Ground-state bootstrap of an anharmonic well in a magnetic field

A spinless particle of unit mass and charge moves in ℝ², with ħ = 1, in a uniform field B = 2 across the plane. H = ½(p − A)² + V, with A = ½B(−y, x) and
  V = −(x² + y²) + 0.25(x² + y²)² − 0.5x²y² + x².
Bound the ground energy E₀ on both sides.

Bounds, including those on V and trial energies, are rounded outwards (lower ones down, upper ones up). Widths, growth factors and percentages come from the printed numbers, and keep two significant digits.

Expanded,
  H = 0.5p_x² + 0.5p_y² − xp_y + yp_x + 0.25x⁴ + 0.25y⁴ + 0.5x² − 0.5y².
Means are averaged over the symmetries (x, y) → (−x, −y); y → −y with complex conjugation. The equations of motion are
  i[H, x] = p_x + y
  i[H, y] = p_y − x
  i[H, p_x] = p_y − x³ − x
  i[H, p_y] = −p_x − y³ + y
and stationarity gives
  O = xy: ⟨xp_y⟩ + ⟨yp_x⟩ − ⟨x²⟩ + ⟨y²⟩ = 0
  O = xp_x: ⟨p_x²⟩ + ⟨xp_y⟩ + ⟨yp_x⟩ − ⟨x⁴⟩ − ⟨x²⟩ = 0
  O = yp_y: ⟨p_y²⟩ − ⟨xp_y⟩ − ⟨yp_x⟩ − ⟨y⁴⟩ + ⟨y²⟩ = 0
  O = p_xp_y: −⟨p_x²⟩ + ⟨p_y²⟩ − ⟨x³p_y⟩ − ⟨y³p_x⟩ − ⟨xp_y⟩ + ⟨yp_x⟩ = 0
No operator lowers the ground energy, so ⟨O†[H, O]⟩ ≥ 0:
  O = x − iy: −⟨xp_y⟩ + ⟨yp_x⟩ + ⟨x²⟩ + ⟨y²⟩ + 1 ≥ 0
  O = p_x + ip_y: −⟨p_x²⟩ − ⟨p_y²⟩ + ⟨x³p_y⟩ − ⟨y³p_x⟩ + ⟨xp_y⟩ + ⟨yp_x⟩ + 1.5⟨x²⟩ + 1.5⟨y²⟩ ≥ 0
  O = p_x − ip_y: ⟨p_x²⟩ + ⟨p_y²⟩ − ⟨x³p_y⟩ + ⟨y³p_x⟩ − ⟨xp_y⟩ − ⟨yp_x⟩ + 1.5⟨x²⟩ + 1.5⟨y²⟩ ≥ 0
  O = p_x − ix: −⟨p_x²⟩ + ⟨xp_y⟩ − ⟨yp_x⟩ − ⟨x⁴⟩ + 0.5⟨x²⟩ + 1 ≥ 0
  O = p_y − iy: −⟨p_y²⟩ + ⟨xp_y⟩ − ⟨yp_x⟩ − ⟨y⁴⟩ + 2.5⟨y²⟩ ≥ 0

The lowest Landau level and V ≥ −1.001, which a sum of squares proves, give E₀ ≥ −0.001. With mixed moments, H equals −0.02 + Σ v†Gv, where the positive pivots of G's Gaussian elimination show that it is a sum of squares:
  v = (y², x², 1), G = [0.25, 0, −0.505; 0, 0.25, −0.075; −0.505, −0.075, 1.07], pivots ≈ 0.25, 0.25, 0.027
    v†Gv = 0.25x⁴ + 0.25y⁴ − 0.15x² − 1.01y² + 1.07
  v = (p_y, ip_x, iy, x), G = [0.5, −0.47, −0.49, −0.5; −0.47, 0.5, 0.5, 0.56; −0.49, 0.5, 0.51, 0.55; −0.5, 0.56, 0.55, 0.65], pivots ≈ 0.50, 0.058, 0.0031, 0.011
    v†Gv = 0.5p_x² + 0.5p_y² − xp_y + yp_x + 0.65x² + 0.51y² − 1.05
So E₀ ≥ −0.02.

By themselves, squares O†O with O above weight 2 add nothing, since their leading terms can't cancel. They count in the rows that impose both ⟨O†O⟩ ≥ 0 and ⟨O†[H, O]⟩ ≥ 0. The weights are 1 for x and y and 2 for each momentum. The table has the least and greatest ⟨H⟩ that the constraints allow, for all O up to a weight, from exactly checked semidefinite duals. The width between them is relative to E₀ − min V ≈ 1.60.

constraints | free moments | lower | upper | width | seconds
squares only | 9 | 0.01 | none | — | 0.02
both, weight 2 | 7 | 0.01 | 0.87 | 0.54 | 0.03
both, weight 3 | 15 | 0.535 | 0.77 | 0.15 | 0.05
both, weight 4 | 24 | 0.5948 | 0.646 | 0.032 | 0.1
both, weight 5 | 39 | 0.597303 | 0.608 | 0.0067 | 0.5
both, weight 6 | 55 | 0.59737852 | 0.597462 | 5.2×10⁻⁵ | 2
both, weight 7 | 79 | 0.59737924 | 0.59737932 | 5.0×10⁻⁸ | 9

A trial state with 46 oscillator states a mode gives E₀ ≤ 0.59737925. With constraints left out at weight 5, each bound's distance from the opposite end of the best interval, [0.59737924, 0.59737925], grows by the factor in brackets:

restriction | lower | upper
momenta appear in no product | 0.43 (×2200) | 0.80 (×19)
no product of two momenta | 0.5893 (×110) | 0.631 (×3.2)
no O above weight 2 mixes variables | 0.584 (×180) | 0.659 (×5.8)
⟨O†[H, O]⟩ ≥ 0 only to weight 4, stationarity kept | 0.5948 (×34) | 0.646 (×4.6)
⟨O†O⟩ only to weight 4 | 0.59692 (×6.0) | 0.611 (×1.3)

With ⟨H⟩ at most the trial state's energy, the constraints bound other means, beside uncertified values.

mean of | certified at weight 5 | an optimum with squares only
L = xp_y − yp_x | [0.9354, 0.9419] | 1.32
x² + y² | [1.6744, 1.6790] | 2.28
x² − y² | [−1.0394, −1.0364] | −1.73
(x² + y²)² | [4.403, 4.421] | 5.19

The trial states (x + iy)ᵐ exp(−(x² + y²)/4v) have energies
  m = 0: 0.25/v + 1.5v² ≤ 0.859 at v = 0.44
  m = 1: 0.5/v − 1 + 4.5v² ≤ 0.966 at v = 0.38
At B = 0, weight 5 and a trial state put the ground energy in [0.121267, 0.121284], so the diamagnetic shift is in [0.4760952, 0.4761123]. Keeping the zero-field state adds B²⟨x² + y²⟩/8 ≈ 0.832, which is 75% above the shift's upper bound. In other fields, at weight 5:

B | E₀ | ⟨xp_y − yp_x⟩
1 | [0.2641, 0.2652] | [0.2703, 0.2744]
3 | [0.9710, 0.9743] | [2.089, 2.157]
4 | [1.3742, 1.3761] | [3.097, 3.125]